Error bounds on the electron repulsion of HAlF⁻

HAlF⁻ lies in the yz plane, with z pointing from Al to F and H on the +y side. It has Al–H = 1.74 Å, Al–F = 1.74 Å and ∠HAlF = 99°. Ĥ is the Coulomb Hamiltonian of 12 electrons (12 more are frozen) in 9 orbitals: 6a′² 7a′² 8a′² 2a″² 9a′² 10a′² of Hartree–Fock (RHF) in aug-cc-pVDZ, and the 3 virtual combinations closest to the STO-3G space. Its rounded integrals define a finite-basis problem, not the continuum one. Energies are in mEh, with totals counted from E(RHF) = −342.000 Eh. The Fock levels are 6a′ −1317 (94% on F), 7a′ −454 (84% on F), 8a′ −405 (96% on F), 2a″ −398 (97% on F), 9a′ −251 (57% on H), 10a′ −53, 3a″ 416 (97% on Al), 11a′ 631 (85% on Al) and 12a′ 666 (73% on Al). Percentages are uncertified weights of orbitals on atoms and, below, of vectors in excitations i → a of the RHF determinant (only the largest are listed).

ψ is the lowest of 1316 ¹A′ states (in Cs), and A is the electron repulsion, Σ1/r_ij over pairs of the 12 active electrons (in Eh). Operators are projected on these states. Atomic orbitals are the valence STO-3G functions, projected on the active orbitals and Löwdin-orthogonalized. Enclose ⟨A⟩ in ψ from the means E, a and standard deviations σ, Δ of Ĥ, A in trial states φ: configuration interaction truncated by excitation rank. A sharp floor under the second level may be used. Bounds are rounded outwards. Widths are taken from the printed bounds; other table entries, intermediate steps and diagnostics use unrounded values.

As an exception, ratios quoted in the text come from the printed numbers. Bounds on sin θ and the margin after ± are rounded up, and the worst-case cos θ down.

On the ¹A′ states, verified factorizations give A₋ = 20 ≤ A ≤ A₊ = 35. The determinant's Δ² = 1.78² is 18% 2a″ → 3a″, 16% 7a′ → 11a′ and 15% 9a′ → 12a′, and its σ² = 183² is 12% 9a′² → 12a′², 4.9% 7a′² → 11a′ 12a′ and 4.7% 10a′² → 3a″². The second ¹A′ level (77% 10a′ → 11a′), rounded down, is β = 418. A verified Cholesky factorization of Ĥ − β plus a rank-one term proves that only ψ lies below it (this step needs the whole matrix, and is not timed below).

Write ψ = φ cos θ + χ sin θ, with χ ⊥ φ. Any admixture of levels above β adds to the spread of φ's energy, so (Temple, Eckart) tan θ ≤ σ/(β − E), which for CISD is 43.92/(418 + 24.3): at worst, sin θ = 0.09882 and cos θ = 0.9951. If B ⪰ 0 has mean b in φ, Cauchy–Schwarz gives ⟨B⟩ ≥ ⟨ψ|B|φ⟩²/b ≥ (b cos θ − Δ sin θ)²/b for a positive bracket (Weinhold). Here a = 29.37 and Δ = 1.740. For B = A − 20 the bracket is 9.37×0.9951 − 1.740×0.09882 = 9.15, so ⟨A⟩ ≥ 20 + 9.15²/9.37 ≈ 28.9. For B = 35 − A the bracket is 5.63×0.9951 − 1.740×0.09882 = 5.43, so ⟨A⟩ ≤ 35 − 5.43²/5.63 ≈ 29.77. Without Δ, the bound a ± (A₊ − A₋) sin θ = 29.37 ± 1.49 is 3.6 times as wide.

The same steps for each trial state, with the milliseconds taken to find it, give:
φ | dimension | ms | E | σ | a | Δ | sin θ ≤ | lower | upper
RHF | 1 | <0.1 | 0.0 | 183 | 29.47 | 1.78 | 0.401 | 26.6 | 31.6
CISD | 106 | 1 | −24.3 | 43.9 | 29.37 | 1.74 | 0.0989 | 28.94 | 29.77
CISDT | 396 | 14 | −24.7 | 26.0 | 29.37 | 1.73 | 0.0587 | 29.14 | 29.60
CISDTQ | 891 | 120 | −24.9 | 4.03 | 29.373 | 1.73 | 0.00911 | 29.340 | 29.405
CISDTQ5 | 1216 | 310 | −24.9 | 1.37 | 29.373 | 1.73 | 0.00311 | 29.362 | 29.384

The RHF value, 29.4688, is first excluded by CISDTQ, and CISDTQ5 proves that correlation in this space lowers ⟨A⟩ by 0.084 to 0.107 Eh. The width at CISDTQ5 is 23% of 0.0959, the distance from RHF's 29.4688 to the uncertified true 29.3729.

Diagonalization (uncertified) gives E₀ = −24.94 and ⟨A⟩ = 29.3729, and locates the slack. For some of the trial states, the table compares the bound on sin θ that an exact E₀ would allow with the true value, and then shows what the error χ is made of and how much it changes ⟨A⟩:
φ | E − E₀ | Eckart's √((E − E₀)/(β − E₀)) | true sin θ | χ | unsigned cosine of χ and (A − a)φ | linear term, sin 2θ ⟨χ, Aφ⟩ | ⟨A⟩ − a
CISD | 0.68 | 0.040 | 0.017 | 52% triples | 0.015 | −0.00092 | −0.0014
CISDT | 0.27 | 0.025 | 0.011 | 94% quadruples | 0.030 | −0.0012 | −0.0011
CISDTQ | 0.0038 | 0.0030 | 0.00098 | 84% 5-fold excitations | 0.00012 | −4.0×10⁻⁷ | −3.5×10⁻⁶
CISDTQ5 | 0.00048 | 0.0011 | 0.00035 | 98% 6-fold excitations | 0.0028 | −3.4×10⁻⁶ | −3.5×10⁻⁶

At CISDT, the bound on sin θ is 5.3 times the truth: it allows for an error only 443 above E₀, while the root-mean-square excitation is 2350. For CISDT, (A − a)φ is 94% singles and χ mainly quadruples, and taking the two as parallel overstates the linear term 33-fold.

With CISDTQ5's sin θ ≤ 0.00311, other observables are bounded too:
observable | range | RHF | a | Δ | lower | upper
dipole moment μ_z, Σqz over all charges q, about the centre of nuclear charge (in D) | [−11.8, 52.1] | 2.632 | 2.678 | 4.31 | 2.651 | 2.706
valence s population of F, the number of electrons in that atomic orbital | [0, 2] | 1.9084 | 1.9080 | 0.294 | 1.9061 | 1.9099

Varying Al–F, with new orbitals, CISDTQ5 gives:
Al–F | β − E | σ | sin θ ≤ | range | a | Δ | lower | upper
1.50 Å | 492 | 1.18 | 0.00240 | [20.3, 36.3] | 30.018 | 1.83 | 30.009 | 30.028
1.74 Å | 443 | 1.37 | 0.00311 | [20, 35] | 29.373 | 1.73 | 29.362 | 29.384
2.00 Å | 366 | 1.41 | 0.00386 | [19.5, 33.5] | 28.823 | 1.60 | 28.810 | 28.836
2.30 Å | 304 | 1.17 | 0.00386 | [19, 32.1] | 28.328 | 1.41 | 28.317 | 28.340
2.80 Å | 251 | 0.556 | 0.00222 | [18.2, 30.1] | 27.6658 | 1.00 | 27.6613 | 27.6703

So ⟨A⟩ falls at each step from 1.50 Å to 2.80 Å.